An acceptor in a spherical valence band in an exchange field

The Luttinger parameters are γ₁ = 1 and γ₂ = γ₃ = 0.35. With spin-3/2 matrices J, in effective atomic units, H = 0.9375p² − 0.35(p·J)² − 0.05J_z − 1/r. Enclose E, the lowest level with F_z = L_z + J_z = 5/2 and odd parity, in the 3D continuum.

Bounds are rounded outwards (lower ones down, upper ones up), and each ε up to which W ≥ 0 is proved is rounded down. Gaps and percentages come from the printed numbers.

The bands' inverse masses are 0.3 and 1.7. At p = 0 the states J_z = 3/2, 1/2, −1/2, −3/2 have energies −0.075, −0.025, 0.025 and 0.075, so the lowest edge is E₀ = −0.075. The kinetic energy is ½p·Gp for a 12×12 matrix G, whose symmetric choice has eigenvalues −0.4 (×4), 1.35 (×6) and 2.75 (×2). The momenta commute, so 0.7iε_abc J_c can be added to G_ab for free, which makes them 0.3 (×10) and 4.5 (×2).

The kinetic energy is at least 0.15p², and the sector's lowest Coulomb level has n = 2, so E ≥ −1/(2·0.3·2²) − 0.075 ≥ −0.4917. From above, the trial function r e^(−λr) with nℓ, m, spin = 2p, 1, 3/2 has ⟨H⟩ = 0.57λ² − 0.5λ − 0.075, and λ = 0.44 gives E ≤ −0.1846.

To prove E ≥ ε, show that H − ε has no negative eigenvalue. For a share t of the kinetic energy, write H − ε = [t(p² + λ²)/2 − 1/r] + W. The bracket is diagonal in the Sturmians, which are Coulomb functions with the common exponent λ and ⟨1/r⟩ = 1. Its entries are tλn − 1, with n = radial nodes + ℓ + 1, so only the first few are negative. W is a sum of squares ‖Xψ‖². Projecting each Xψ on a few Sturmians can only lower it, and leaves a finite matrix (Bazley–Fox).

Take t = 0.29, λ = 1.3 and ε = −0.3201, so that W = ½p·(G − 0.29)p + diag(0.00005, 0.05005, 0.10005, 0.15005). Drop the last term, which is positive. Let c₁ to c₆ be ψ's coefficients on (nℓ, m, spin) = (2p, 1, 3/2), (3p, 1, 3/2), (4p, 1, 3/2), (4f, 3, −1/2), (4f, 2, 1/2), (4f, 1, 3/2). The bracket is nonnegative on all others, and on these it gives
  −0.246c₁² + 0.131c₂² + 0.508c₃² + 0.508c₄² + 0.508c₅² + 0.508c₆².
Projected on n ≤ 3, the term in p·(G − t)p adds
  0.9216(c₁ + 0.002351c₂ − 0.3147c₃ + 0.8552c₄ − 0.6982c₅ + 0.3824c₆)²
  + 0.006495(c₂ + (√10/5)c₃ − (14√3/85)c₄ + (14√2/85)c₅ − 0.1276c₆)²
  + 0.003250(c₃)²
  + 0.01778(c₄ − (14√6/93)c₅ + (14√5/155)c₆)²
  + 0.01269(c₅ − 0.1267c₆)²
  + 0.01043(c₆)².
The sum has the diagonal 0.676, 0.138, 0.605, 1.20, 0.973, 0.654. Eliminating c₆ down to c₁ gives the pivots 0.654, 0.878, 0.836, 0.540, 0.137, 0.015. With no negative pivots, E ≥ −0.3201.

Now every square is projected on n ≤ N + 1 and ℓ ≤ max ℓ + 1. The upper bound is Rayleigh–Ritz's on n ≤ N, with its own λ, and both are checked in interval arithmetic.
N | max ℓ | functions | λ | t | lower | upper | gap/binding | seconds, given λ
2 | 1 | 1 | 1.3 | 0.29 | −0.321 | −0.184 | 0.66 | 0.1
3 | 2 | 2 | 1.2 | 0.298 | −0.292 | −0.184 | 0.52 | 0.2
4 | 3 | 6 | 1.2 | 0.29 | −0.2839 | −0.2779 | 0.029 | 0.1
6 | 5 | 18 | 1.2 | 0.287 | −0.28234 | −0.28156 | 0.0038 | 0.1
8 | 6 | 34 | 1.2 | 0.287 | −0.28211 | −0.281915 | 9.4e-4 | 0.2
11 | 7 | 74 | 1.2 | 0.287 | −0.282025 | −0.2819873 | 1.8e-4 | 0.2
15 | 8 | 122 | 2 | 0.1 | −0.2820003 | −0.2819953 | 2.4e-5 | 0.2
21 | 9 | 242 | 2.5 | 0.066 | −0.28199723 | −0.28199675 | 2.3e-6 | 0.5
29 | 11 | 442 | 3 | 0.045 | −0.281996872 | −0.281996824 | 2.3e-7 | 1
The binding energy obeys 0.206996824 ≤ E₀ − E ≤ 0.206996872, and relative gaps use its lower end. The earlier lower bounds fall short of the best upper one by 101% (heaviest mass) and 18% (the worked projection).

Keeping only the lowest angular momenta, at N = 15 and the same λ, with t searched afresh:
max ℓ | its weight in ψ at N = 29 (uncertified) | lower | upper
1 | 0.6687 | −0.345 | −0.184
3 | 0.3304 | −0.28220 | −0.28144
5 | 8.5e-4 | −0.2820003 | −0.2819952

At N = 15 and λ = 2, a small t leaves more Sturmians with tλn < 1, and a large t makes W ≥ 0 fail sooner:
t | 1/(tλ) | W ≥ 0 is proved up to ε = | lower
0.01 | 50.0 | −0.0950 | none found
0.03 | 16.7 | −0.1350 | none found
0.06 | 8.33 | −0.1950 | −0.2820012
0.1 | 5.00 | −0.2750 | −0.2820003
0.19 | 2.63 | −0.4550 | −0.456

The best Ritz function's moments (uncertified), with the first trial's in brackets, are ⟨1/r⟩ ≈ 0.453 (0.220), ⟨r⟩ ≈ 2.88 (5.68), ⟨p²⟩ ≈ 1.26 (0.194), ⟨J_z⟩ ≈ 1.11 (1.50) and ⟨J_z²⟩ ≈ 1.72 (2.25).

Other levels, bounded the same way:
sector | level | lower | upper | level − E ≥ | ≤
F_z = 3/2, even | 1 | −0.99072 | −0.99063 | −0.70873 | −0.70863
F_z = 1/2, even | 1 | −0.94975 | −0.94962 | −0.66776 | −0.66762
F_z = 3/2, odd | 1 | −0.43621 | −0.43619 | −0.15422 | −0.15419

Varying the coefficient of −J_z:
coefficient of −J_z | E₀ | binding at least | at most
0 | 0 | 0.23027 | 0.23028
0.025 | −0.0375 | 0.21766 | 0.21768
0.05 | −0.075 | 0.20699 | 0.20700
0.1 | −0.15 | 0.19005 | 0.19007
0.2 | −0.3 | 0.16791 | 0.16792